One electron on the bare nuclei of C₃H₈O₂ (SMILES COCOC)

The 13 nuclei of C₃H₈O₂ are fixed by this idealized Z-matrix, in bohr and degrees:
C1
O2 C1 2.7
C3 O2 2.7 C1 111
O4 C3 2.7 O2 111 C1 175
C5 O4 2.7 C3 112 O2 65
H6 C1 2.05 O2 111 C3 −60
H7 C1 2.05 O2 111 C3 60
H8 C1 2.05 O2 108 C3 180
H9 C3 2.05 O2 111 C1 −60
H10 C3 2.05 O2 109 C1 60
H11 C5 2.05 O4 108 C3 175
H12 C5 2.05 O4 111 C3 60
H13 C5 2.05 O4 111 C3 −65
One nonrelativistic electron in ℝ³ has H = −½Δ − Σ Zᵢ/rᵢ in atomic units. We enclose the deepest levels of this ion, C₃H₈O₂⁴¹⁺.

Bounds are rounded outwards (lower ones down, upper ones up). Percentages come from the printed numbers.

Near a nucleus Z, the other 12 attract by Φ + U₁ + U₂ + …, where the multipole Uₗ has the angular mean square (Mₗrˡ)²/(2l+1), so M₁ is the field. Its 1s level should be near e = −Z²/2 − Φ. Distances are shown rounded, but all sums use them unrounded.
C1: Φ = 8/2.7 + 6/4.45 + 8/6.84 + 6/7.92 + 3×1/2.05 + 1/4.96 + 1/4.90 + 1/9.86 + 1/8.31 + 1/7.40 ≈ 8.464, so e ≈ −26.464. The fields, 1.1 from O2, 0.30 from C3, 0.24 from H6, 0.24 from H7 and 8 more, combine to M₁ = 1.48; M₂ = 0.374 and M₃ = 0.252.
O2: Φ = 2×6/2.7 + 8/4.45 + 6/5.40 + 3×1/3.93 + 1/3.86 + 1/3.89 + 1/7.27 + 1/6.18 + 1/4.88 ≈ 9.136, so e ≈ −41.136. The fields, 0.82 from C1, 0.82 from C3, 0.40 from O4, 0.21 from C5 and 8 more, combine to M₁ = 1.18; M₂ = 0.493 and M₃ = 0.192.
C3: Φ = 6/4.45 + 2×8/2.7 + 6/4.48 + 2×1/4.96 + 1/6.20 + 2×1/2.05 + 1/6.22 + 1/4.99 + 1/5.06 ≈ 10.713, so e ≈ −28.713. The fields, 1.1 from O2, 1.1 from O4, 0.30 from C1, 0.30 from C5 and 8 more, combine to M₁ = 1.24; M₂ = 0.427 and M₃ = 0.320.
O4: Φ = 6/6.84 + 8/4.45 + 2×6/2.7 + 1/7.41 + 1/7.50 + 1/8.30 + 1/3.95 + 1/3.79 + 1/3.86 + 2×1/3.93 ≈ 8.792, so e ≈ −40.792. The fields, 0.82 from C3, 0.82 from C5, 0.40 from O2, 0.13 from C1 and 8 more, combine to M₁ = 1.49; M₂ = 0.424 and M₃ = 0.202.
C5: Φ = 6/7.92 + 8/5.40 + 6/4.48 + 8/2.7 + 1/9.04 + 1/8.30 + 1/9.05 + 1/5.01 + 1/6.17 + 3×1/2.05 ≈ 8.709, so e ≈ −26.709. The fields, 1.1 from O4, 0.30 from C3, 0.27 from O2, 0.24 from H11 and 8 more, combine to M₁ = 1.47; M₂ = 0.352 and M₃ = 0.246.

Cutting space into disjoint balls and their exterior, with Neumann conditions, lowers every level. For a nucleus alone in a ball of radius d, the slopes of hydrogen's regular s and p solutions at Zd give floors, in units of Z²: O (d = 0.7) has its first two levels above −0.503×64 and −0.181×64; C (d = 0.9) has its first two levels above −0.504×36 and −0.183×36; H (d = 0.6) has no level under −2.557. In O2's ball the others attract by at most Σ Z/(distance − 0.7) ≈ 2×6/2 + 8/3.75 + 6/4.70 + 3×1/3.23 + 1/3.16 + 1/3.19 + 1/6.57 + 1/5.48 + 1/4.18, which rounds up to 11.6. The exterior's potential is harmonic, so it is lowest on some ball's surface. For each ball, here are that attraction, the floors under its first two levels, and the floor under the potential on its surface.
ball | others | first | second | surface
C1 | 11.9 | −30.1 | −18.5 | −18.6
O2 | 11.6 | −43.8 | −23.2 | −23.1
C3 | 15.4 | −33.6 | −22.0 | −22.1
O4 | 11.2 | −43.4 | −22.8 | −22.7
C5 | 12.2 | −30.4 | −18.8 | −18.9
H9 (the worst H) | 13.3 | −15.9 | – | −15.0
So at most 5 levels lie under ρ = −23.2, set by O2's second level, and the ground energy is at least −43.8, against −882 for the united atom.

With that count, Temple's lower bound lies about σ²/(−23.2 − e) under the energy of a trial function with variance σ². A plain 1s has σ² ≈ M₁²/Z² + 9M₂²/2Z⁴ + 45M₃²/Z⁶. The factor 1 + Σ Uₗ(1/(lZ²) + r/((l+1)Z)), over l ≤ L, cancels those multipoles and gains about 9M₁²/4Z⁴ + 15M₂²/2Z⁶ + 525M₃²/8Z⁸.
C1: σ² ≈ 1.48²/36 + 0.374²/288 + 0.252²/1037 ≈ 0.061, and with every remainder bounded it is at most 0.062, costing 0.062/3.26 = 0.019. Polarizing gains 0.0038 + 2.2×10⁻⁵ + 2.5×10⁻⁶, and leaves σ² ≤ 0.0011, 0.00025, 0.00016 for L = 1, 2, 3.
O2: σ² ≈ 1.18²/64 + 0.493²/910 + 0.192²/5825 ≈ 0.022, and with every remainder bounded it is at most 0.023, costing 0.023/17.9 = 0.0013. Polarizing gains 0.00076 + 7.0×10⁻⁶ + 1.4×10⁻⁷, and leaves σ² ≤ 0.00029, 1.3×10⁻⁵, 4.9×10⁻⁶ for L = 1, 2, 3.
C3: σ² ≈ 1.24²/36 + 0.427²/288 + 0.320²/1037 ≈ 0.043, and with every remainder bounded it is at most 0.044, costing 0.044/5.51 = 0.0080. Polarizing gains 0.0027 + 2.9×10⁻⁵ + 4.0×10⁻⁶, and leaves σ² ≤ 0.00087, 0.00022, 8.4×10⁻⁵ for L = 1, 2, 3.
O4: σ² ≈ 1.49²/64 + 0.424²/910 + 0.202²/5825 ≈ 0.035, and with every remainder bounded it is at most 0.035, costing 0.035/17.6 = 0.0020. Polarizing gains 0.0012 + 5.1×10⁻⁶ + 1.6×10⁻⁷, and leaves σ² ≤ 0.00023, 2.0×10⁻⁵, 1.2×10⁻⁵ for L = 1, 2, 3.
C5: σ² ≈ 1.47²/36 + 0.352²/288 + 0.246²/1037 ≈ 0.061, and with every remainder bounded it is at most 0.061, costing 0.061/3.51 = 0.017. Polarizing gains 0.0038 + 2.0×10⁻⁵ + 2.4×10⁻⁶, and leaves σ² ≤ 0.00097, 0.00024, 0.00016 for L = 1, 2, 3.

Lehmann's method treats the 5 functions together: if (H−λ)(H−ρ) is negative on the span of m of them, m levels lie between λ and ρ. Terms between sites are bounded by Cauchy–Schwarz. This and Ritz's upper bounds take 0.7 s of interval arithmetic. The table has each level's enclosure without polarization, its widths before rounding as L grows, and the best enclosure.
level | near | L=0 | widths at L=1, 2, 3 | best | width/Φ
1 | O2 | [−41.1375, −41.1362] | 2×10⁻⁵, 7×10⁻⁷, 2×10⁻⁷ | [−41.1370183, −41.1370179] | 4×10⁻⁶%
2 | O4 | [−40.7944, −40.7923] | 1×10⁻⁵, 1×10⁻⁶, 6×10⁻⁷ | [−40.7935443, −40.7935436] | 8×10⁻⁶%
3 | C3 | [−28.7214, −28.7133] | 0.0002, 4×10⁻⁵, 1×10⁻⁵ | [−28.71604, −28.71602] | 0.0002%
4 | C5 | [−26.727, −26.709] | 0.0003, 6×10⁻⁵, 4×10⁻⁵ | [−26.71287, −26.71282] | 0.0006%
5 | C1 | [−26.483, −26.463] | 0.0003, 7×10⁻⁵, 5×10⁻⁵ | [−26.46774, −26.46769] | 0.0006%

The O levels spread over at least 0.343, from O2 up to O4. The C levels spread over at least 2.24, from C3 up to C1. To more digits C1's e is in [−26.4638551, −26.4638550], so level 5 lies between 0.00383 and 0.00389 below it. The balls' −43.8 was 6.5% too low.